The Jordan–Wigner solution of a cluster–Ising model in a field on an open chain of four sites

Each site has a spin ½ with Pauli matrices X, Y, Z, and a string is a product of these. Enclose the lowest eigenvalue E₀ of
  (a) H = −X₁Z₂X₃ − X₂Z₃X₄ + 2X₁X₂ + 2X₂X₃ + 2X₃X₄ − Z₁ − Z₂ − Z₃ − Z₄
  (b) H = −2X₁Z₂X₃ − 2X₂Z₃X₄ − X₁X₂ − 2X₂X₃ − X₃X₄ − 3Z₁ − 3Z₂ − 3Z₃ − 3Z₄
  (c) H = X₁Z₂X₃ + X₂Z₃X₄ − 2X₁X₂ − 2X₂X₃ − 2X₃X₄ − Z₁ − Z₂ − Z₃ − Z₄
  (d) H = X₁Z₂X₃ + X₂Z₃X₄ − X₁X₂ − 3X₂X₃ − X₃X₄ − Z₁ − Z₂ − Z₃ − Z₄

Bounds, including intermediate ones, are rounded outwards (lower ones down, upper ones up). Percentages come from the rounded numbers as printed.

(a) Let aⱼ = Z₁⋯Zⱼ₋₁Xⱼ and bⱼ = Z₁⋯Zⱼ₋₁Yⱼ, which all anticommute and square to 1. Then X₁Z₂X₃ = ia₃b₁, X₂Z₃X₄ = ia₄b₂, X₁X₂ = ia₂b₁, X₂X₃ = ia₃b₂, X₃X₄ = ia₄b₃, Z₁ = −ia₁b₁, Z₂ = −ia₂b₂, Z₃ = −ia₃b₃, Z₄ = −ia₄b₄. So H = Σ Mⱼₖ iaⱼbₖ. Rotating the a's and the b's separately makes M diagonal, so the levels are Σ ±ε over its singular values ε.

Here M = [[1, 0, 0, 0], [2, 1, 0, 0], [−1, 2, 1, 0], [0, −1, 2, 1]] and MMᵀ = [[1, 2, −1, 0], [2, 5, 0, −1], [−1, 0, 6, 0], [0, −1, 0, 6]], with characteristic polynomial x⁴ − 18x³ + 107x² − 210x + 1. Its roots x = ε² give
  0.06 < ε < 0.07, where it goes from about 0.25 to −0.026
  2.21 < ε < 2.22, where it goes from about −0.34 to 0.22
  2.48 < ε < 2.49, where it goes from about 0.096 to −0.19
  2.63 < ε < 2.64, where it goes from about −0.010 to 0.60
The lowest level is at least −0.07 − 2.22 − 2.49 − 2.64 = −7.42 and at most −7.380.

So −7.420 ≤ E₀ ≤ −7.380, and the gap 2ε to the next level is at least 0.12. The term-by-term bound, −12, is 62% deeper than this lower bound.

(b) Here M = [[3, 0, 0, 0], [−1, 3, 0, 0], [−2, −2, 3, 0], [0, −2, −1, 3]] and MMᵀ = [[9, −3, −6, 0], [−3, 10, −4, −6], [−6, −4, 17, 1], [0, −6, 1, 14]], with characteristic polynomial x⁴ − 50x³ + 819x² − 4750x + 6561. Its roots x = ε² give
  1.4 < ε < 1.41, where it goes from about 36 to −23
  2.94 < ε < 2.95, where it goes from about −14 to 32
  4.19 < ε < 4.2, where it goes from about 42 to −6.2
  4.66 < ε < 4.67, where it goes from about −17 to 84
The lowest level is at least −1.41 − 2.95 − 4.2 − 4.67 = −13.23 and at most −13.190.

So −13.230 ≤ E₀ ≤ −13.190, and the gap 2ε to the next level is at least 2.8. The term-by-term bound, −20, is 51% deeper than this lower bound.

(c) Here M = [[1, 0, 0, 0], [−2, 1, 0, 0], [1, −2, 1, 0], [0, 1, −2, 1]] and MMᵀ = [[1, −2, 1, 0], [−2, 5, −4, 1], [1, −4, 6, −4], [0, 1, −4, 6]], with characteristic polynomial x⁴ − 18x³ + 75x² − 50x + 1. Its roots x = ε² give
  0.14 < ε < 0.15, where it goes from about 0.049 to −0.087
  0.89 < ε < 0.9, where it goes from about −0.10 to 0.57
  2.23 < ε < 2.24, where it goes from about 5.0 to −1.7
  3.48 < ε < 3.49, where it goes from about −66 to 2.2
The lowest level is at least −0.15 − 0.9 − 2.24 − 3.49 = −6.78 and at most −6.740.

So −6.780 ≤ E₀ ≤ −6.740, and the gap 2ε to the next level is at least 0.28. The term-by-term bound, −12, is 77% deeper than this lower bound.

(d) Here M = [[1, 0, 0, 0], [−1, 1, 0, 0], [1, −3, 1, 0], [0, 1, −1, 1]] and MMᵀ = [[1, −1, 1, 0], [−1, 2, −4, 1], [1, −4, 11, −4], [0, 1, −4, 3]], with characteristic polynomial x⁴ − 17x³ + 42x² − 24x + 1. Its roots x = ε² give
  0.21 < ε < 0.22, where it goes from about 0.022 to −0.065
  0.87 < ε < 0.88, where it goes from about −0.15 to 0.066
  1.42 < ε < 1.43, where it goes from about 0.53 to −0.33
  3.76 < ε < 3.77, where it goes from about −32 to 142
The lowest level is at least −0.22 − 0.88 − 1.43 − 3.77 = −6.3 and at most −6.260.

So −6.300 ≤ E₀ ≤ −6.260, and the gap 2ε to the next level is at least 0.42. The term-by-term bound, −11, is 75% deeper than this lower bound.